Closed-form bounds for triangulene in the Hubbard model

The molecule is C₂₂H₁₂, with the SMILES [CH]1C=Cc2cc3c4c(cc5cccc6cc1c2c4c65)C=C[CH]3. Its 22 carbons, numbered in that order, have one π orbital each, and the 27 bonds are 1–2–…–19, 20–21–22, 1–16, 4–17, 6–22, 7–18, 8–20, 10–19 and 14–19. The Hamiltonian is H = −t Σ hᵢⱼ + U Σ nᵢ↑nᵢ↓, where hᵢⱼ = Σσ (c†ᵢσ cⱼσ + h.c.) hops along a bond. Here t = 1 and U = 8, so energies are in units of t.

We bracket E₀, the lowest energy of this finite lattice model with 22 π electrons, from the bond graph and its spectrum. Working figures are rounded, while bounds come from interval arithmetic.

Bounds are rounded outwards (lower ones down, upper ones up), and working figures to the nearest. Gaps and percentages come from the printed bounds, and a percentage after “at least” is rounded down.

The graph is bipartite, with the 12 atoms 1, 3, 5, 7, 9, 11, 13, 15, 17, 19, 20 and 22 on one sublattice and 10 on the other, so by Lieb's theorem the ground state has spin 1. Its adjacency matrix A has two zero eigenvalues, and the others are ±x, where y = x² solves y¹⁰ − 27y⁹ + 309y⁸ − … + 1452 = 0. So x = 2.6328, 2.1490 (twice), 1.5434 (twice), 1.5242, 1 (three times) and 0.8632. Dropping the repulsion gives E₀ ≥ −2Σx ≥ −30.810.

Langer and Mattis's bound splits H − 44 by spin, into two copies of Tσ + 2Σsᵢ(nᵢσ − ½), where Tσ is one spin's hopping and sᵢ = 2nᵢ,−σ − 1 = ±1 is conserved. With s the diagonal matrix of those signs, each is at least −½tr√(A² + 4 − 2(As + sA)). Changing sign on one sublattice reverses only the last term, so by concavity it can be dropped:
E₀ ≥ 44 − tr√(A² + 4) ≈ 44 − 2(3.3063 + 2×2.9357 + 2×2.5263 + 2.5146 + 3×2.2361 + 2.1783) − 2×2 = −11.2630, and the certified bound is E₀ ≥ −11.263.

Counting closed walks avoids the eigenvalues. From tr A² = 54, Jensen's inequality gives E₀ ≥ 44 − 22√(27/11 + 4) ≥ −11.893. The graph has 27 bonds, 42 two-bond paths, 66 three-bond paths, 10 three-armed stars and six 6-cycles, so tr A⁴ = 2×27 + 4×42 = 222 and tr A⁶ = 2×27 + 12×42 + 6×66 + 12×10 + 12×6 = 1146. The Gauss rule with these moments of y = x² has nodes at the roots of 82y² − 551y + 525, 1.1494 and 5.5701, with weights 15.5049 and 6.4951. It can only overestimate √(y + 4), whose fourth derivative is negative, so E₀ ≥ −11.278, which recovers 98% of the 0.630 that Jensen lost.

For upper bounds, let the two spins fill the negative levels of −A with opposite staggered potentials ±Δ. At Δ = 3.7, with ω = √(x² + Δ²), each eigenvalue ±x contributes −x²/ω to the hopping energy and Δ/ω to the total staggered moment.

x | eigenvalues | ω | x²/ω | Δ/ω
2.6328 | 2 | 4.541 | 1.526 | 0.815
2.1490 | 4 | 4.279 | 1.079 | 0.865
1.5434 | 4 | 4.009 | 0.594 | 0.923
1.5242 | 2 | 4.002 | 0.581 | 0.925
1.0000 | 6 | 3.833 | 0.261 | 0.965
0.8632 | 2 | 3.799 | 0.196 | 0.974
0.0000 | 2 | 3.700 | 0.000 | 1.000

The hopping energy is −12.864, and the moment per atom is m = 0.9259. Each atom's double occupancy is (1 − mᵢ²)/4, and uneven moments only lower the total, so this spin-density wave's repulsion is at most 44(1 − m²) ≈ 6.279, and E₀ ≤ −6.584. A self-consistent unrestricted determinant reaches −6.592, with |n↑ − n↓| = 0.94 (1, 2, 3, 5, 9, 11, 12, 13, 15, 20, 21, 22) and 0.91 (4, 6, 7, 8, 10, 14, 16, 17, 18, 19) on the atoms in brackets.

A product of singlets puts the six-electron ground state on the hexagons {1, 2, 3, 4, 16, 17}, {6, 7, 8, 20, 21, 22} and {10, 11, 12, 13, 14, 19} (at most −2.0481 each), and leaves one electron on each of atoms 5, 9, 15 and 18. The other nine bonds average to zero, so E₀ ≤ −6.144.

With the unrestricted determinant, −11.263 ≤ E₀ ≤ −6.592, a gap of 71% of that state's binding energy from separate atoms. A matrix-product state of bond dimension 200 reaches −8.254, so at least 35% of that gap is on the upper side. The ground state is also a trial state at any other U′, with energy E₀ + (U′ − 8)D, where D = Σ⟨nᵢ↑nᵢ↓⟩. Langer and Mattis's bound is −17.243 at U′ = 4 and −5.322 at U′ = 19.5, so (−5.322 + 8.254)/11.5 ≤ D ≤ (−8.254 + 17.243)/4. The mean double occupancy D/22 therefore lies between 0.011 and 0.103.